Anticommuting sets for a compass model in a field on a star with three arms

Each site has a spin ½ with Pauli matrices X, Y, Z, and a string is a product of these. Enclose the lowest eigenvalue E₀ of
  (a) H = −Z₁Z₂ − 4Y₁Y₃ − X₁X₄ − Y₁ − 2Y₂ − Y₃ − 2Y₄
  (b) H = −3Z₁Z₂ − 3X₁X₃ − 3Y₁Y₄ − Y₁ − Y₂ − Y₃ − Y₄
  (c) H = −3X₁X₂ − 3Z₁Z₃ − 3Y₁Y₄ − Y₁ − 2Y₂ − 2Y₃ − 2Y₄

Bounds are rounded outwards (lower ones down, upper ones up). Percentages come from the rounded numbers as printed.

(a) Giving each term its own lowest eigenvalue, E₀ ≥ −12. These terms anticommute:
  Z₁Z₂ with Y₁Y₃, X₁X₄, Y₁, Y₂
  Y₁Y₃ with X₁X₄
  X₁X₄ with Y₁, Y₄
A sum Σ aP of mutually anticommuting strings squares to Σ a², so it is at least −√(Σ a²). Splitting the terms into such groups,
  −Z₁Z₂ − 4Y₁Y₃ − X₁X₄ ≥ −√(1 + 16 + 1) = −3√2
  −Y₁ − 2Y₂ − Y₃ − 2Y₄ ≥ −6 (term by term)
and E₀ ≥ −6 − 3√2 ≥ −10.2427.

Putting a = ⟨P⟩ gives Σ⟨P⟩² ≤ 1 on any such set. These inequalities can be added with weights, even where the sets overlap. The weighted sets
  2 × {Z₁Z₂, Y₂}
  1 × {Y₃}
  4 × {Z₁Z₂, Y₁Y₃, X₁X₄}
  1 × {Z₁Z₂, X₁X₄, Y₁}
  2 × {X₁X₄, Y₄}
add up to 7⟨Z₁Z₂⟩² + 4⟨Y₁Y₃⟩² + 7⟨X₁X₄⟩² + ⟨Y₁⟩² + 2⟨Y₂⟩² + ⟨Y₃⟩² + 2⟨Y₄⟩² ≤ 10. By Cauchy–Schwarz, with each squared coupling divided by its coefficient in that sum,
  ⟨H⟩² ≤ 10·(1/7 + 16/4 + 1/7 + 1 + 4/2 + 1 + 4/2) = 720/7,
so E₀ ≥ −12√35/7 ≥ −10.1419.

For an upper bound, take these blocks side by side (unnormalized, with Z = 1 on ↑):
  7|↑↑↑⟩ + 7i|↑↑↓⟩ + 6i|↑↓↑⟩ − 6|↑↓↓⟩ + 6i|↓↑↑⟩ − 6|↓↑↓⟩ − 7|↓↓↑⟩ − 7i|↓↓↓⟩ on sites 1, 2 and 3, with ⟨X₁⟩ = 0, ⟨Y₁⟩ = ⟨Y₂⟩ = ⟨Y₁Y₃⟩ = 84/85, ⟨Y₃⟩ = 1, ⟨Z₁Z₂⟩ = 13/85
  |↑⟩ + i|↓⟩ on site 4, with ⟨X₄⟩ = 0, ⟨Y₄⟩ = 1
A term's mean is the product of its parts' means in the blocks. This gives ⟨H⟩ = −13/85 − 4·(84/85) − 84/85 − 2·(84/85) − 1 − 2 = −856/85 ≤ −10.0705.

Hence −10.1419 ≤ E₀ ≤ −10.0705, a gap of 0.71% of the trial energy's depth below the spectrum's mean (at 0). Numerically (uncertified) E₀ ≈ −10.1414, so the upper bound has over 99% of the slack.

(b) Term by term, E₀ ≥ −13. These terms anticommute:
  Z₁Z₂ with X₁X₃, Y₁Y₄, Y₁, Y₂
  X₁X₃ with Y₁Y₄, Y₁, Y₃
Grouping the terms,
  −3Z₁Z₂ − 3X₁X₃ − 3Y₁Y₄ ≥ −√(9 + 9 + 9) = −3√3
  −Y₁ − Y₂ − Y₃ − Y₄ ≥ −4 (term by term)
and E₀ ≥ −4 − 3√3 ≥ −9.1962.

The weighted sets
  3 × {Z₁Z₂, Y₂}
  4 × {Z₁Z₂, X₁X₃, Y₁}
  3 × {X₁X₃, Y₃}
  3 × {Y₄}
  11 × {Z₁Z₂, X₁X₃, Y₁Y₄}
add up to 18⟨Z₁Z₂⟩² + 18⟨X₁X₃⟩² + 11⟨Y₁Y₄⟩² + 4⟨Y₁⟩² + 3⟨Y₂⟩² + 3⟨Y₃⟩² + 3⟨Y₄⟩² ≤ 24. By Cauchy–Schwarz,
  ⟨H⟩² ≤ 24·(9/18 + 9/18 + 9/11 + 1/4 + 1/3 + 1/3 + 1/3) = 810/11,
so E₀ ≥ −8.5812.

For an upper bound, take these blocks side by side:
  −2i|↑↑↑⟩ + 3|↑↑↓⟩ + |↑↓↑⟩ + 2i|↑↓↓⟩ + 2|↓↑↑⟩ + i|↓↑↓⟩ + 3i|↓↓↑⟩ − 2|↓↓↓⟩ on sites 1, 2 and 3, with ⟨Y₁⟩ = 7/9, ⟨Y₂⟩ = ⟨Y₃⟩ = 8/9, ⟨X₁X₃⟩ = ⟨Z₁Z₂⟩ = 4/9
  |↑⟩ + i|↓⟩ on site 4, with ⟨Y₄⟩ = 1
This gives ⟨H⟩ = −3·(4/9) − 3·(4/9) − 3·(7/9) − 7/9 − 8/9 − 8/9 − 1 = −77/9 ≤ −8.5555.

Hence −8.5812 ≤ E₀ ≤ −8.5555, a gap of 0.30% of the trial energy's depth below the spectrum's mean (at 0). Numerically E₀ ≈ −8.5574, so the lower bound has 93% of the slack. In the numerical ground state the sets have Σ⟨P⟩² ≈ 0.99, 1.00, 0.99, 1.00, 1.00. Equality in the bound would need, among other things, ⟨Y₂⟩ ≈ 0.93 and ⟨Y₃⟩ ≈ 0.93, where that state has 0.88 and 0.88.

(c) Term by term, E₀ ≥ −16. These terms anticommute:
  X₁X₂ with Z₁Z₃, Y₁Y₄, Y₁, Y₂
  Z₁Z₃ with Y₁Y₄, Y₁, Y₃
Grouping the terms,
  −3X₁X₂ − 3Z₁Z₃ − 3Y₁Y₄ ≥ −√(9 + 9 + 9) = −3√3
  −Y₁ − 2Y₂ − 2Y₃ − 2Y₄ ≥ −7 (term by term)
and E₀ ≥ −7 − 3√3 ≥ −12.1962.

The weighted sets
  3 × {X₁X₂, Y₂}
  2 × {X₁X₂, Z₁Z₃, Y₁}
  3 × {Z₁Z₃, Y₃}
  3 × {Y₄}
  5 × {X₁X₂, Z₁Z₃, Y₁Y₄}
add up to 10⟨X₁X₂⟩² + 10⟨Z₁Z₃⟩² + 5⟨Y₁Y₄⟩² + 2⟨Y₁⟩² + 3⟨Y₂⟩² + 3⟨Y₃⟩² + 3⟨Y₄⟩² ≤ 16. By Cauchy–Schwarz,
  ⟨H⟩² ≤ 16·(9/10 + 9/10 + 9/5 + 1/2 + 4/3 + 4/3 + 4/3) = 648/5,
so E₀ ≥ −18√10/5 ≥ −11.3842.

For an upper bound, take these blocks side by side:
  −2i|↑↑↑⟩ + |↑↑↓⟩ + 3|↑↓↑⟩ + 2i|↑↓↓⟩ + 2|↓↑↑⟩ + 3i|↓↑↓⟩ + i|↓↓↑⟩ − 2|↓↓↓⟩ on sites 1, 2 and 3, with ⟨Y₁⟩ = 7/9, ⟨Y₂⟩ = ⟨Y₃⟩ = 8/9, ⟨X₁X₂⟩ = ⟨Z₁Z₃⟩ = 4/9
  |↑⟩ + i|↓⟩ on site 4, with ⟨Y₄⟩ = 1
This gives ⟨H⟩ = −3·(4/9) − 3·(4/9) − 3·(7/9) − 7/9 − 2·(8/9) − 2·(8/9) − 2 = −34/3 ≤ −11.3333.

Hence −11.3842 ≤ E₀ ≤ −11.3333, a gap of 0.45% of the trial energy's depth below the spectrum's mean (at 0). Numerically E₀ ≈ −11.3485, so the lower bound has 70% of the slack. In the ground state the sets have Σ⟨P⟩² ≈ 0.99, 1.00, 0.99, 1.00, 1.00. Equality in the bound would need, among other things, ⟨Y₁Y₄⟩ ≈ 0.84, ⟨Y₂⟩ ≈ 0.94 and ⟨Y₃⟩ ≈ 0.94, where that state has 0.82, 0.91 and 0.91.